Ground-state bootstrap of a double well coupled to a harmonic mode

On the whole of ℝ², with ħ = 1, H = ½(p_x² + p_y²) + V and
  V = 0.25(x² − 1)² − x + 0.5(y − x)².
Bound the ground energy E₀ on both sides.

Bounds, including derived ones, are rounded outwards (lower ones down, upper ones up). Widths, growth factors and percentages come from the printed numbers, and keep two significant digits.

Expanded, V = 0.25x⁴ − xy + 0.5y² − x + 0.25. The partial derivatives of V are
  V_x = x³ − y − 1
  V_y = −x + y
Stationarity, ⟨[H, O]⟩ = 0, gives
  O = xp_x: ⟨p_x²⟩ = ⟨x⁴⟩ − ⟨xy⟩ − ⟨x⟩
  O = yp_y: ⟨p_y²⟩ = −⟨xy⟩ + ⟨y²⟩
  O = p_x: ⟨x³⟩ − ⟨y⟩ − 1 = 0
  O = p_y: −⟨x⟩ + ⟨y⟩ = 0
So E₀ = ⟨ε⟩, with ε = 0.75x⁴ − 2xy + y² − 1.5x + 0.25.

Every state has ⟨O†O⟩ ≥ 0, and the ground state also has ⟨O†[H, O]⟩ ≥ 0, as O cannot lower its energy. For O = ∂_x + W, with a polynomial W, these are ⟨P⟩ ≥ 0 and ⟨N⟩ ≥ 0, where
  P = xV_x + W² − W_x, N = ½V_xx − 2WV_x + 0.5|∇W|², and likewise in the other variables.

From below:
  O = ∂_x − 1.09 + 0.775x − 0.392y + 0.368x² + 0.085x³: P₁ = 0.007225x⁶ + 0.06256x⁵ + 1.267174x⁴ − 0.06664x³y + 0.3851x³ − 0.288512x²y − 0.456615x² − 1.6076xy + 0.153664y² − 3.4255x + 0.85456y + 0.4131
  O = ∂_x + 1.04x − 0.352y − 0.013x² + 0.209x³: N₂ = −0.418x⁶ + 0.026x⁵ − 1.8834355x⁴ + 1.122x³y + 0.401698x³ − 0.026x²y + 2.126418x² + 2.08xy − 0.704y² + 2.05296x − 0.704y + 0.602752
  O = ∂_y − 0.478 − 0.645x + 0.926y + 0.164x² − 0.021x³: P₃ = 0.000441x⁶ − 0.006888x⁵ + 0.053986x⁴ − 0.038892x³y − 0.191484x³ + 0.303728x²y + 0.259241x² − 2.19454xy + 1.857476y² + 0.61662x − 0.885256y − 0.697516
  O = ∂_y − 0.408x + 0.926y − 0.001x² + 0.014x³: N₄ = 0.028882x⁴ − 0.028x³y − 0.002084x³ + 0.002x²y − 0.833134x² + 2.668xy − 1.852y² + 0.000816x + 1.01197
  ε − 0.571P₁ − 0.0346N₂ − 0.505P₃ − 0.0113N₄ + 0.013V_x + 0.01V_y = 0.01011462x⁶ − 0.03314292x⁵ + 0.0640212177x⁴ + 0.0191871x³y − 0.1240678816x³ + 0.012234712x²y + 0.0656508114x² − 0.0759341xy + 0.019518476y² + 0.0635257632x − 0.01954108y + 0.3210749998
This equals 0.31 + vᵀGv, where the positive pivots of G's Gaussian elimination show that it is a sum of squares:
  v = (x³, y, x², x, 1), G = [0.01011462, 0.00959355, −0.01657146, −0.0054, 0.00021; 0.00959355, 0.019518476, 0.006117356, −0.03796705, −0.00977054; −0.01657146, 0.006117356, 0.0748212177, −0.0622439408, −0.0219; −0.0054, −0.03796705, −0.0622439408, 0.1094508114, 0.0317628816; 0.00021, −0.00977054, −0.0219, 0.0317628816, 0.0110749998], pivots ≈ 0.010, 0.010, 0.0019, 3.6×10⁻⁴, 9.9×10⁻⁴
Hence E₀ ≥ 0.31.

Give weight 1 to x and weight 2 to y and each momentum. Both conditions, for all O up to a total weight, and stationarity, for products of two such O, form a semidefinite program in the moments. Its least and greatest ⟨H⟩ bound E₀, and its duals are checked exactly. The width between the bounds is relative to the zero-point energy, E₀ − min V ≈ 1.53.

constraints | free moments | lower | upper | width | seconds
⟨V⟩ with position moments only | 8 | −1.1823 | none | — | 0.01
weight 2, without ⟨O†[H, O]⟩ ≥ 0 | 6 | 0.329 | none | — | 0.01
weight 2 (6 operators) | 7 | 0.329 | 0.96 | 0.41 | 0.02
weight 3 (10 operators) | 15 | 0.3422 | 0.3536 | 0.0075 | 0.04
weight 4 (20 operators) | 24 | 0.3442860 | 0.3442945 | 5.6×10⁻⁶ | 0.1
weight 5 (30 operators) | 42 | 0.34428758 | 0.34428767 | 5.9×10⁻⁸ | 0.4

Trial states give E₀ ≤ 0.395 (Hartree product) and E₀ ≤ 0.34428761 (44 oscillator states a variable). The bootstrap's upper bound passes the first at weight 3.

With constraints left out at weight 4, each bound's distance from the opposite end of the best interval, [0.34428758, 0.34428761], grows by the factor in brackets:

restriction | lower | upper
momenta appear in no product | 0.3412 (×1900) | 0.79 (×64000)
⟨O†O⟩ only without momenta | 0.294 (×31000) | 0.375 (×4400)
⟨O†[H, O]⟩ ≥ 0 only to weight 3, stationarity kept | 0.3427 (×990) | 0.3465 (×320)
no O of weight 4 acts on x | 0.3423 (×1200) | 0.3465 (×320)
no O of weight 4 acts on y | 0.344204 (×52) | 0.34502 (×110)

The same constraints bound other means. The further columns are uncertified.

mean of | certified at weight 4 | a loose optimum at weight 2, without ⟨O†[H, O]⟩ ≥ 0 | Hartree product state
x | [1.05697, 1.05703] | 1.04 | 1.09
y | [1.05697, 1.05703] | 1.04 | 1.09
x² | [1.41182, 1.41188] | 1.38 | 1.44
y² | [1.69957, 1.69965] | 1.66 | 1.68
xy | [1.23323, 1.23330] | 1.20 | 1.18
x⁴ | [3.26219, 3.26239] | 3.16 | 3.27
p_x² | [0.97198, 0.97206] | 0.92 | 1.01

The covariance of x and y is in [0.11591, 0.11612], so they are correlated. The variance of y is at least 0.582, so the dipole sum rule makes its polarizability at least 4 × 0.582² ≥ 1.354. A Gaussian with variances 0.24 and 0.5, centred at (1.1, 1.1), gives E₀ ≤ 0.4107, above the best upper bound by 4.3% of the zero-point energy.